Temple's bound with a proved gap for a 15-site piece of the square lattice in the Hubbard model

The sites, with one orbital each, lie on a square grid:

 1   2   3   4   5
     6   7   8   9  10
            11      12
            13  14  15

The 18 nearest-neighbour bonds are 1–2–3–4–5, 6–7–8–9–10, 13–14–15, 2–6, 3–7, 4–8, 5–9, 8–11, 10–12, 11–13 and 12–15. The Hamiltonian is H = −t Σ hᵢⱼ + U Σ nᵢ↑nᵢ↓, where hᵢⱼ = Σσ (c†ᵢσ cⱼσ + h.c.) hops along a bond. Here t = 1 and U = 3, so energies are in units of t.

With five electrons and total spin 1/2, this finite lattice model has 27,300 multiplets, with energies E₀ ≤ E₁ ≤ …. We bound E₀ from both sides, using only products of the Hamiltonian with vectors.

Bounds are rounded outwards: lower ones (including Temple's ρ) down, and upper ones (the mean energies) up. Differences and percentages come from the printed numbers.

Temple's inequality says that a state with mean energy m and variance σ² gives E₀ ≥ m − σ²/(ρ − m), provided that m < ρ ≤ E₁. It follows from ⟨(H − E₀)(H − ρ)⟩ ≥ 0. A Ritz value for E₁ is an upper bound, so it can't serve as ρ. But the repulsion is positive, so no level Eⱼ falls as U grows, and at U = 0 all are known. The one-electron levels are ±2.7680, ±1.9986, ±1.6775, ±1.4585, ±0.8646, ±0.7614, ±0.2749 and 0. Listing their occupations from the lowest up, the free doublets begin:

level | occupations | energy
E₀ | 221 | −11.2107
E₁ | 2201 | −10.9917
E₂ | 212 | −10.8896
E₃–E₄ | 2111 | −10.6706
E₅ | 2102 | −10.4516
E₆ | 22001 | −10.3978
E₇ | 2021 | −10.3495
E₈ | 220001 | −10.2946
E₉ | 2012 | −10.1305
E₁₀ | 122 | −10.1202
E₁₁–E₁₂ | 21101 | −10.0767
E₁₃–E₁₄ | 211001 | −9.9735

The free E₁ gives ρ = −10.992, but at U = 3 the best trial state has m = −10.375743, which is above it. So start from E₁₃ ≥ −9.974 and raise U in steps, with the start and the steps planned from the numerical low spectrum up to the final U. Eⱼ ≥ x means that at most j levels lie below x, so finding i of them in a window under x leaves at most j − i below the window, there and at all larger U. Residuals verify each value to 10⁻⁴ (1.2 s in all, without the planning).

U | known | eigenvalues found below that | conclusion
0.2 | E₁₃ ≥ −9.974 | −9.9784, −9.9851, −10.0344, −10.0462 | E₉ ≥ −10.047
0.55 | E₉ ≥ −10.047 | −10.0668, −10.1363, −10.1600, −10.2154 | E₅ ≥ −10.216
1.15 | E₅ ≥ −10.216 | −10.2244, −10.2601 | E₃ ≥ −10.261
1.9 | E₃ ≥ −10.261 | −10.2690 | E₂ ≥ −10.270
2.6 | E₂ ≥ −10.270 | −10.2755 | E₁ ≥ −10.276

So ρ = −10.276 is valid at U = 3, whereas such a chain from E₉ or E₁₁ is estimated to end near −10.35. The trial states are Lanczos vectors grown from the free ground doublet, which has Σ⟨nᵢ↑nᵢ↓⟩ = 0.0036 + 0.0661 + 0.0510 + 0.0305 + 0.0166 + 0.0281 + 0.0383 + 0.0653 + 0.0547 + 0.0131 + 0.0071 + 0.0141 + 0.0100 + 0.0175 + 0.0196 = 0.4356, and so m ≈ −11.2107 + 3×0.4356. The tridiagonal matrix begins with −9.90, −2.40, −0.99, 1.92, −0.44 on its diagonal and 1.72, 3.00, 5.61, 5.22 beside it. Lehmann's bound is Temple's for the vector of the same Krylov space that makes it highest. Widths are shares of the 0.472 that m gains in all.

Lanczos steps | m ≥ E₀ | σ² | ρ − m | Temple | width | Lehmann | width
0 | −9.904 | 2.96 | −0.372 | no bound | – | no bound | –
1 | −10.279497 | 0.4099 | 0.003497 | −127.5 | 24835% | −126.6 | 24644%
2 | −10.3288 | 0.186 | 0.0528 | −13.9 | 757% | −12.90 | 545%
3 | −10.3506 | 0.0691 | 0.0746 | −11.28 | 197% | −10.98 | 133%
4 | −10.360 | 0.0375 | 0.084 | −10.81 | 95% | −10.61 | 53%
6 | −10.3694 | 0.0112 | 0.0934 | −10.49 | 26% | −10.427 | 12%
8 | −10.372 | 0.00504 | 0.096 | −10.425 | 11% | −10.392 | 4.2%
10 | −10.3734 | 0.00349 | 0.0974 | −10.410 | 7.8% | −10.3826 | 1.9%
12 | −10.3744 | 0.00266 | 0.0984 | −10.402 | 5.8% | −10.3796 | 1.1%
15 | −10.3753 | 0.000787 | 0.0993 | −10.3833 | 1.7% | −10.3773 | 0.42%
20 | −10.37561 | 0.000155 | 0.09961 | −10.3772 | 0.34% | −10.37595 | 0.072%
25 | −10.375727 | 0.0000584 | 0.099727 | −10.37632 | 0.13% | −10.375814 | 0.018%
30 | −10.375743 | 0.0000045 | 0.099743 | −10.375789 | 0.0097% | −10.375758 | 0.0032%

Taking E₀ ≈ −10.375743, after six steps the upper bound is off by 0.0063 and Temple's by 0.11. The inequality allows the admixed states to sit at ρ, 0.0997 above E₀, while their typical excitation energy σ²/(m − E₀) is 0.0112/0.0063 ≈ 1.8. The numerical E₁ ≈ −10.213 in place of ρ would narrow Temple's last bracket by a factor of 1.63. Temple's last bound is −10.375789, and Lehmann's best gives −10.375758 ≤ E₀ ≤ −10.375743. This doublet is nondegenerate, with the next at least 0.099743 higher.